Self-gravitating matter in 2D: 9 fermions (7 up, 2 down)

In the 2D continuum, with ħ = G = m = 1, 9 fermions (7 up, 2 down) have H = Σ pᵢ²/2 − Σ 1/rᵢⱼ, with 36 pairs. Bound the lowest energy E at zero total momentum.

Final and intermediate bounds are rounded outwards (lower ones down, upper ones up). Gaps come from the printed bounds.

1. Pairs. Since Σ pᵢ² = Σ (pᵢ − pⱼ)²/9, H is 2/9 of a sum over pairs of −∇² − 9/(2r), whose lowest even and odd levels are −81/4 and −9/4. Ignoring the Pauli principle, E ≥ −8·(81/4) = −162.
The swaps of internal states sum to at least the total content (column − row) of the Young diagram with rows 7, 2, which is 21 − 1 = 20. So on average at least 28 pairs are odd in space, and E ≥ −(2/9)(8·(81/4) + 28·(9/4)) = −50.

2. Each particle as a nucleus. Following Lévy-Leblond, H = Σᵢ Σⱼ (pⱼ²/16 − 1/(2rᵢⱼ)) over j ≠ i. For each i the other 8 are independent fermions with levels −1/n², where n = 1/2, 3/2, 5/2, … has 1, 3, 5, … orbitals.
For seven choices of i they fill the shells as 2, 4, 2, and Σ 1/n² = 2/(1/4) + 4/(9/4) + 2/(25/4) = 2272/225.
For two choices of i they fill the shells as 2, 3, 3, and Σ 1/n² = 2/(1/4) + 3/(9/4) + 3/(25/4) = 736/75.
So E ≥ −(7·(2272/225) + 2·(736/75)) = −4064/45 ≥ −90.32.

3. A determinant. Fill the unit oscillator's orbitals, labelled by right and left circular quanta: (0,0) (1,0) (0,1) (2,0) (1,1) (0,2) (2,1) for spin up; (0,0) (1,0) for spin down. The pair distribution follows from the form factors ⟨a|e^(ik·r)|b⟩, quoted without e^(−x/2), where x = k²/2. Each mode contributes the Laguerre polynomial Lₙ(y) on the diagonal, and the squared modulus (m!/n!)y^(n−m)[Lₘ^(n−m)(y)]² between m < n quanta, with y = x/2.
The diagonal form factors sum to 9 − 6x + 9x²/8 − x³/16, whose square is 81 − 108x + 225x²/4 − 117x³/8 + 129x⁴/64 − 9x⁵/64 + x⁶/256.
Exchange removes the sum of all squared moduli, 7 + 15x²/4 − x³/2 + 13x⁴/64 − x⁵/64 + x⁶/256 (spin up) and 2 + x²/4 (spin down).
Halving the rest, Σ⟨e^(ik·rᵢⱼ)⟩ = (36 − 54x + 209x²/8 − 113x³/16 + 29x⁴/32 − x⁵/16)e^(−x). By Fourier transformation, xʲe^(−x) adds to ⟨rˢ⟩ the Gaussian's value times (−s/2)(1 − s/2)…(j − 1 − s/2).
In Σ⟨1/rᵢⱼ⟩ the powers of x count as 1, 1/2, 3/4, 15/8, … times √(π/2), which gives (36 − 27 + 627/32 − 1695/128 + 3045/512 − 945/512)·√(π/2) ≥ 24.380.
No particle can lose a quantum, so the centre of mass is in its ground state, and the relative motion has the oscillator energy 12 + 8 = 20, half of it kinetic.
The best dilation gives E ≤ −24.380²/40 ≤ −14.85. Jensen's inequality with Σ⟨rᵢⱼ²⟩ = 180 would have given only −36³/(180·40) = −6.48.

Result: −50 ≤ E ≤ −14.85. Relative to the trial state's total binding, 14.85, the gaps are 991% (pairs), 237% (even and odd pairs) and 508% (Lévy-Leblond). As bosons in one Gaussian, the 9 would reach −(36·√(π/2))²/16 ≤ −127.23, so the Pauli principle costs at least 77.23.

Second case. With ħ = G = m = 1, 9 fermions (6 up, 3 down) have H = Σ pᵢ²/2 − Σ 1/rᵢⱼ, with 36 pairs.

1. Pairs. Since Σ pᵢ² = Σ (pᵢ − pⱼ)²/9, H is 2/9 of a sum over pairs of −∇² − 9/(2r), whose lowest even and odd levels are −81/4 and −9/4. Ignoring the Pauli principle, E ≥ −8·(81/4) = −162.
The swaps of internal states sum to at least the total content (column − row) of the Young diagram with rows 6, 3, which is 15 + 0 = 15. So on average at least 51/2 pairs are odd in space, and E ≥ −(2/9)((21/2)(81/4) + (51/2)(9/4)) = −60.

2. Each particle as a nucleus. Following Lévy-Leblond, H = Σᵢ Σⱼ (pⱼ²/16 − 1/(2rᵢⱼ)) over j ≠ i. For each i the other 8 are independent fermions with levels −1/n², where n = 1/2, 3/2, 5/2, … has 1, 3, 5, … orbitals.
For six choices of i they fill the shells as 2, 5, 1, and Σ 1/n² = 2/(1/4) + 5/(9/4) + 1/(25/4) = 2336/225.
For three choices of i they fill the shells as 2, 4, 2, and Σ 1/n² = 2/(1/4) + 4/(9/4) + 2/(25/4) = 2272/225.
So E ≥ −(6·(2336/225) + 3·(2272/225)) = −6944/75 ≥ −92.59.

3. A determinant. Fill the unit oscillator's orbitals, labelled by right and left circular quanta: (0,0) (1,0) (0,1) (2,0) (1,1) (0,2) for spin up; (0,0) (1,0) (0,1) for spin down.
The diagonal form factors sum to 9 − 5x + x²/2, whose square is 81 − 90x + 34x² − 5x³ + x⁴/4.
Exchange removes the sum of all squared moduli, 6 + 4x² − x³ + x⁴/4 (spin up) and 3 + x² (spin down).
Halving the rest, Σ⟨e^(ik·rᵢⱼ)⟩ = (36 − 45x + 29x²/2 − 2x³)e^(−x).
In Σ⟨1/rᵢⱼ⟩ the powers of x count as 1, 1/2, 3/4, 15/8 times √(π/2), which gives (36 − 45/2 + 87/8 − 15/4)·√(π/2) ≥ 25.849.
No particle can lose a quantum, so the centre of mass is in its ground state, and the relative motion has the oscillator energy 10 + 8 = 18, half of it kinetic.
The best dilation gives E ≤ −25.849²/36 ≤ −18.56. Jensen's inequality with Σ⟨rᵢⱼ²⟩ = 162 would have given only −36³/(162·36) = −8.

Result: −60 ≤ E ≤ −18.56. Relative to the trial state's total binding, 18.56, the gaps are 773% (pairs), 223% (even and odd pairs) and 399% (Lévy-Leblond). As bosons in one Gaussian, the 9 would reach −(36·√(π/2))²/16 ≤ −127.23, so the Pauli principle costs at least 67.23.